Free energy of the spin-½ transverse-field Ising antiferromagnet on the edge-decorated triangular lattice with two types of bond at T = 3

The infinite edge-decorated triangular lattice has sites A, B, C and D in each cell (x,y). With a bare letter meaning cell 0, the bonds of type 1 are the translates of A–B, A–B(−1,0), B–C and B–C(1,−1); those of type 2 are the translates of B–D and B–D(0,−1). Each site has Pauli matrices X, Y, Z, and H is the sum of XᵢXⱼ over bonds of type 1, (1/4) XᵢXⱼ over bonds of type 2 and −(1/2) Zᵢ over sites. Bound f = −T ln tr e^(−H/T) per site.

Bounds are rounded outwards (lower ones down, upper ones up). Gaps and their scale Δ come from the printed numbers, and Δ is rounded up.

Cover the lattice with copies of a tile of N sites. The product of their Gibbs states gives Nf ≤ −T ln tr e^(−H_tile/T) + ⟨cut bonds⟩ (Gibbs–Bogoliubov). For a lower bound, put bonds related by H's symmetries in one class, and divide each coupling in the tile by the share of its class that the tiles keep. H is then the mean of that tiling's symmetric images, and as f is concave in H, Nf is at least the scaled tile's free energy.

The tile 1 = A, 2 = B, 3 = C, 4 = D has these levels.
even number of ↓: the characteristic polynomial has the factor 4096E⁶ − 49920E⁴ + 132144E² − 69505, and the levels are −2.951, −1.668, −0.837, −1/4, 1/4, 0.837, 1.668, 2.951
odd number of ↓: the characteristic polynomial has the factor 4096E⁶ − 45824E⁴ + 111152E² − 9841, and the levels are −2.776, −1.841, −√17/4, −0.303, 0.303, √17/4, 1.841, 2.776
With them unrounded, the trace is e^(0.98) + e^(0.93) + e^(0.61) + e^(0.56) + e^(0.34) + … ≈ 18.887, and the cut bonds average zero, so f ≤ −2.2038. Scaling 1–2, 2–3, 2–4 by 2 makes the trace e^(1.63) + e^(1.61) + e^(1.16) + e^(1.14) + e^(0.37) + … ≈ 25.786, so f ≥ −2.4374.

These are the bounds from the tiles found to keep the most squared coupling, with times that leave out that search.
N | bonds kept | f ≥ | f ≤ | time
4 | 3 of 6 | −2.4374 | −2.2038 | 0.01 s
8 | 7 of 12 | −2.3819 | −2.2239 | 0.03 s

Now order the sites by y, then x, then letter. Give each a shield, a few earlier sites, and let h be its bonds to earlier sites plus its field. By strong subadditivity, f is at least the mean over sites of ⟨h⟩ − T[S(site and shield) − S(shield)]. Each term alone is at least −T ln λmax(R), where R is e^(−h/T) traced over the site.
A has the earlier neighbour B(−1,0), and R = 2.141. Its shield then grows by C(1,−1), D(0,−1), C(2,−1).
B has the earlier neighbours A, C(1,−1), D(0,−1), and R has eigenvalues 2.035 (×4), 2.379 (×2), 2.620 (×2). Its shield then grows by C(2,−1).
C has the earlier neighbour B, and R = 2.141. Its shield then grows by D(−1,0), C(−1,0), D(−2,0).
D has the earlier neighbour B, and R = 2.035. Its shield then grows by C, C(2,−1), D(−1,0).
So −(3/4) ln(2.141 × 2.620 × 2.141 × 2.035) gives f ≥ −2.40. The Markov entropy decomposition instead minimizes that mean over density matrices that agree wherever their images under H's symmetries overlap, with shields grown to k sites. Its gap to the best tiling's f ≤ −2.2239 is given relative to Δ = 0.212, the most that the best lower bound lets f lie below −T ln 2.
k | unknown averages | f ≥ | gap/Δ | time
1 | 47 | −2.3422 | 56% | 0.1 s
2 | 67 | −2.3095 | 40% | 0.1 s
3 | 179 | −2.3082 | 40% | 0.2 s
4 | 873 | −2.2907 | 32% | 2 s

These are some uncertified averages in the density matrices that attain those bounds, with a dash where none of them holds the sites.
average | k = 1 | k = 2 | k = 4
⟨XX⟩ on A, B | −0.410 | −0.376 | −0.330
⟨XX⟩ on B, D | −0.163 | −0.102 | −0.105
⟨Z⟩ on A | 0.145 | 0.151 | 0.153
⟨Z⟩ on B | 0.138 | 0.134 | 0.139
⟨Z⟩ on D | 0.164 | 0.164 | 0.164
⟨XX⟩ on A, C(1,−1) | 0.979 | 0.374 | 0.133
⟨XX⟩ on B(−1,0), C(1,−1) | – | −0.979 | −0.141
⟨XX⟩ on A, D(0,−1) | 0.389 | 0.074 | 0.071
⟨XX⟩ on B, D(−1,0) | – | −0.196 | −0.207

With translations as the only lattice symmetry, k = 3 gives −2.3180. For comparison, the high-temperature series −T ln 2 − (41/64)T⁻¹ + (1073/6144)T⁻³ is no bound. It is set beside the bounds on f here.
T | k = 3 ≥ | tiles ≤ | series
12 | −8.373 | −8.354 | −8.371
6 | −4.272 | −4.232 | −4.265
3 | −2.309 | −2.223 | −2.287
3/2 | −1.484 | −1.309 | −1.415
3/4 | −1.251 | −0.964 | −0.960